Order of two Bloch levels at M in a simple cubic lattice with space group P23

A particle in the infinite continuum has H = −∇² + V, with

V = −0.3 C₁ − 1.5 C₂ + 0.2 C₃
C₁ = cos x + cos y + cos z
C₂ = sin x sin y sin z
C₃ = cos(2x + z) + cos(2x − z) + cyclic

Lengths are in units of a/2π and energies of (2πħ/a)²/2m, for a cube of side a. Reciprocal vectors G = (h, j, l) have integer entries, and |G|² = h² + j² + l².

At Bloch vector k = (1/2, 1/2, 0), sector A is even under (x, y, z) → (−x, y, −z), and odd under (−x, −y, z). Sector B is odd under (−x, −y, z) and (−x, y, −z). Bound their lowest levels, E_A and E_B, and Δ = E_B − E_A. “+ cyclic” adds the two images, under x → y → z → x, of all the terms before it in its sum.

Bounds are rounded outwards (lower ones down, upper ones up), and each term in a sum's upper bound is rounded up. Percentages, and bounds on Δ for this V, come from the printed numbers.

Term by term V ≥ −(0.3×3 + 1.5×1 + 0.2×6) = −3.6, and subdividing the cell proves V ≥ v = −1.87.

Sector A has symmetrized waves of kinetic energy 0.5, 1.5, 1.5, …, of which 15 are needed.

function | kinetic energy t | mean square
f₁ = cos(x/2) sin(y/2) | 0.5 | 1/4
f₂ = sin(x/2) cos(y/2) sin z | 1.5 | 1/8
f₃ = cos(x/2) sin(y/2) cos z | 1.5 | 1/8
f₄ = cos(3x/2) sin(y/2) | 2.5 | 1/4
f₅ = cos(x/2) sin(3y/2) | 2.5 | 1/4
f₆ = sin(3x/2) cos(y/2) sin z | 3.5 | 1/8
f₇ = cos(3x/2) sin(y/2) cos z | 3.5 | 1/8
f₈ = sin(x/2) cos(3y/2) sin z | 3.5 | 1/8
f₉ = cos(3x/2) sin(3y/2) | 4.5 | 1/4
f₁₀ = cos(x/2) sin(y/2) cos 2z | 4.5 | 1/8
f₁₁ = sin(3x/2) cos(3y/2) sin z | 5.5 | 1/8
f₁₂ = cos(x/2) sin(5y/2) | 6.5 | 1/4
f₁₃ = cos(x/2) sin(3y/2) cos 2z | 6.5 | 1/8
f₁₄ = cos(5x/2) sin(y/2) cos z | 7.5 | 1/8
f₁₅ = cos(3x/2) sin(5y/2) | 8.5 | 1/4

C₁f₁ = f₃ + (1/2) f₄ + (1/2) f₅
C₂f₁ = (1/4) f₂ + (1/4) f₆ − (1/4) f₈ − (1/4) f₁₁
C₃f₁ = −(1/2) f₅ + f₇ − (1/2) f₉ − f₁₀ + (1/2) f₁₂ + f₁₃ + f₁₄ + (1/2) f₁₅
Vf₁ = −0.375 f₂ − 0.3 f₃ − 0.15 f₄ − 0.25 f₅ − 0.375 f₆ + 0.2 f₇ + 0.375 f₈ − 0.1 f₉ − 0.2 f₁₀ + 0.375 f₁₁ + 0.1 f₁₂ + 0.2 f₁₃ + 0.2 f₁₄ + 0.1 f₁₅

So f₁ has energy θ = 0.5, and squared couplings (after normalization) w₂ = 0.375²/2 = 0.0703125, w₃ = 0.3²/2 = 0.045, w₄ = 0.15² = 0.0225, w₅ = 0.25² = 0.0625, w₆ = 0.375²/2 = 0.0703125, w₇ = 0.2²/2 = 0.02, w₈ = 0.375²/2 = 0.0703125, w₉ = 0.1² = 0.01, w₁₀ = 0.2²/2 = 0.02, w₁₁ = 0.375²/2 = 0.0703125, w₁₂ = 0.1² = 0.01, w₁₃ = 0.2²/2 = 0.02, w₁₄ = 0.2²/2 = 0.02 and w₁₅ = 0.1² = 0.01. Orthogonal to f₁, H ≥ t + v ≥ 1.5 − 1.87 = −0.37. By the Schur complement, any E below −0.37 with Σ w/(t + v − E) ≤ θ − E is a lower bound. At E = −0.52 the sum is 0.1153125/0.15 + 0.085/1.15 + 0.160625/2.15 + 0.03/3.15 + 0.0703125/4.15 + 0.03/5.15 + 0.02/6.15 + 0.01/7.15 ≤ 0.769 + 0.074 + 0.075 + 0.010 + 0.017 + 0.006 + 0.004 + 0.002 = 0.957, and θ − E = 1.02, so E_A ≥ −0.52. Temple's inequality gives nothing from f₁, since −0.37, the bound on the sector's second level, doesn't exceed θ. V averages −0.1 in f₂, so f₁ + u f₂ has energy (0.5 − 0.375 u + 0.7 u²)/(1 + 0.5 u²), and u = 0.39 gives E_A ≤ 0.43.

Sector B starts at t = 0.5, 1.5, 1.5, …, of which 15 are needed.

function | t | mean square
g₁ = sin(x/2) cos(y/2) | 0.5 | 1/4
g₂ = cos(x/2) sin(y/2) sin z | 1.5 | 1/8
g₃ = sin(x/2) cos(y/2) cos z | 1.5 | 1/8
g₄ = sin(3x/2) cos(y/2) | 2.5 | 1/4
g₅ = sin(x/2) cos(3y/2) | 2.5 | 1/4
g₆ = cos(3x/2) sin(y/2) sin z | 3.5 | 1/8
g₇ = sin(3x/2) cos(y/2) cos z | 3.5 | 1/8
g₈ = cos(x/2) sin(3y/2) sin z | 3.5 | 1/8
g₉ = sin(3x/2) cos(3y/2) | 4.5 | 1/4
g₁₀ = sin(x/2) cos(y/2) cos 2z | 4.5 | 1/8
g₁₁ = cos(3x/2) sin(3y/2) sin z | 5.5 | 1/8
g₁₂ = sin(x/2) cos(5y/2) | 6.5 | 1/4
g₁₃ = sin(x/2) cos(3y/2) cos 2z | 6.5 | 1/8
g₁₄ = sin(5x/2) cos(y/2) cos z | 7.5 | 1/8
g₁₅ = sin(3x/2) cos(5y/2) | 8.5 | 1/4

C₁g₁ = g₃ + (1/2) g₄ + (1/2) g₅
C₂g₁ = (1/4) g₂ − (1/4) g₆ + (1/4) g₈ − (1/4) g₁₁
C₃g₁ = −(1/2) g₅ − g₇ + (1/2) g₉ + g₁₀ − (1/2) g₁₂ + g₁₃ + g₁₄ + (1/2) g₁₅
Vg₁ = −0.375 g₂ − 0.3 g₃ − 0.15 g₄ − 0.25 g₅ + 0.375 g₆ − 0.2 g₇ − 0.375 g₈ + 0.1 g₉ + 0.2 g₁₀ + 0.375 g₁₁ − 0.1 g₁₂ + 0.2 g₁₃ + 0.2 g₁₄ + 0.1 g₁₅

Here θ = 0.5, and w₂ = 0.375²/2 = 0.0703125, w₃ = 0.3²/2 = 0.045, w₄ = 0.15² = 0.0225, w₅ = 0.25² = 0.0625, w₆ = 0.375²/2 = 0.0703125, w₇ = 0.2²/2 = 0.02, w₈ = 0.375²/2 = 0.0703125, w₉ = 0.1² = 0.01, w₁₀ = 0.2²/2 = 0.02, w₁₁ = 0.375²/2 = 0.0703125, w₁₂ = 0.1² = 0.01, w₁₃ = 0.2²/2 = 0.02, w₁₄ = 0.2²/2 = 0.02 and w₁₅ = 0.1² = 0.01. E must stay below 1.5 − 1.87 = −0.37. At E = −0.52 the sum is 0.1153125/0.15 + 0.085/1.15 + 0.160625/2.15 + 0.03/3.15 + 0.0703125/4.15 + 0.03/5.15 + 0.02/6.15 + 0.01/7.15 ≤ 0.769 + 0.074 + 0.075 + 0.010 + 0.017 + 0.006 + 0.004 + 0.002 = 0.957, and θ − E = 1.02, so E_B ≥ −0.52. Temple fails, as −0.37 ≤ θ. V averages 0.1 in g₂, so g₁ + u g₂ has energy (0.5 − 0.375 u + 0.8 u²)/(1 + 0.5 u²), and u = 0.32 gives E_B ≤ 0.44.

So far −0.95 ≤ Δ ≤ 0.96, which leaves the order open. Now let P project on a sector's n functions of least kinetic energy, listed above or not. Ritz's upper bound ignores the rest. Schur's lower bound keeps the couplings to them, but lowers V to −1.87 among them. Aronszajn's lowers W = V + 1.87 ≥ 0 to WP(PWP)⁻¹PW, and also bounds the second level, which Temple's inequality needs.

sector | n | Ritz (upper) | Schur | Aronszajn | Temple | (upper − best lower)/splitting | time
A | 1 | 0.50 | −0.52 | −0.44 | no bound | 1.1×10⁴% | 6 ms
A | 3 | 0.39 | 0.08 | 0.12 | −2.00 | 3234% | 4 ms
A | 9 | 0.290 | 0.244 | 0.246 | 0.092 | 527% | 8 ms
A | 20 | 0.2647 | 0.2568 | 0.2570 | 0.2145 | 92% | 9 ms
A | 49 | 0.25865 | 0.25849 | 0.25849 | 0.25659 | 1.9% | 32 ms
A | 117 | 0.25850937 | 0.25850847 | 0.25850848 | 0.25848837 | 0.011% | 53 ms
A | 264 | 0.25850854 | 0.25850853 | 0.25850853 | 0.25850852 | 0.00012% | 0.3 s
B | 1 | 0.50 | −0.52 | −0.44 | no bound | 1.1×10⁴% | 5 ms
B | 3 | 0.41 | 0.08 | 0.12 | −2.38 | 3474% | 5 ms
B | 9 | 0.301 | 0.249 | 0.252 | 0.133 | 587% | 6 ms
B | 20 | 0.2733 | 0.2651 | 0.2654 | 0.2262 | 95% | 7 ms
B | 49 | 0.26700 | 0.26683 | 0.26683 | 0.26513 | 2.0% | 14 ms
B | 117 | 0.26685763 | 0.26685674 | 0.26685675 | 0.26683874 | 0.011% | 74 ms
B | 264 | 0.26685681 | 0.26685680 | 0.26685680 | 0.26685678 | 0.00012% | 0.2 s

Hence 0.00834826 ≤ Δ ≤ 0.00834828, and A is lower. Among all the levels at this k (uncertified), E_A is band 2 and E_B is band 3.

First-order perturbation theory gives Δ = 0, missing the splitting. Second order gives 0.5 − 0.1153125/1 − 0.085/2 − 0.160625/3 − 0.03/4 − 0.0703125/5 − 0.03/6 − 0.02/7 − 0.01/8 ≈ 0.257976 for A, which is provably too low, by about 6.4% of |Δ|. For B it gives 0.5 − 0.1153125/1 − 0.085/2 − 0.160625/3 − 0.03/4 − 0.0703125/5 − 0.03/6 − 0.02/7 − 0.01/8 ≈ 0.257976, which is provably too low, by about 106% of |Δ|.

With λV in place of V, second order predicts Δ ≈ 0 at every λ.

λ | certified Δ
−1 | [−0.00835, −0.00834]
0.25 | [0.000187, 0.000188]
0.5 | [0.00139, 0.00140]
1 | [0.00834, 0.00835]
2 | [0.0250, 0.0251]
4 | [0.0199, 0.0200]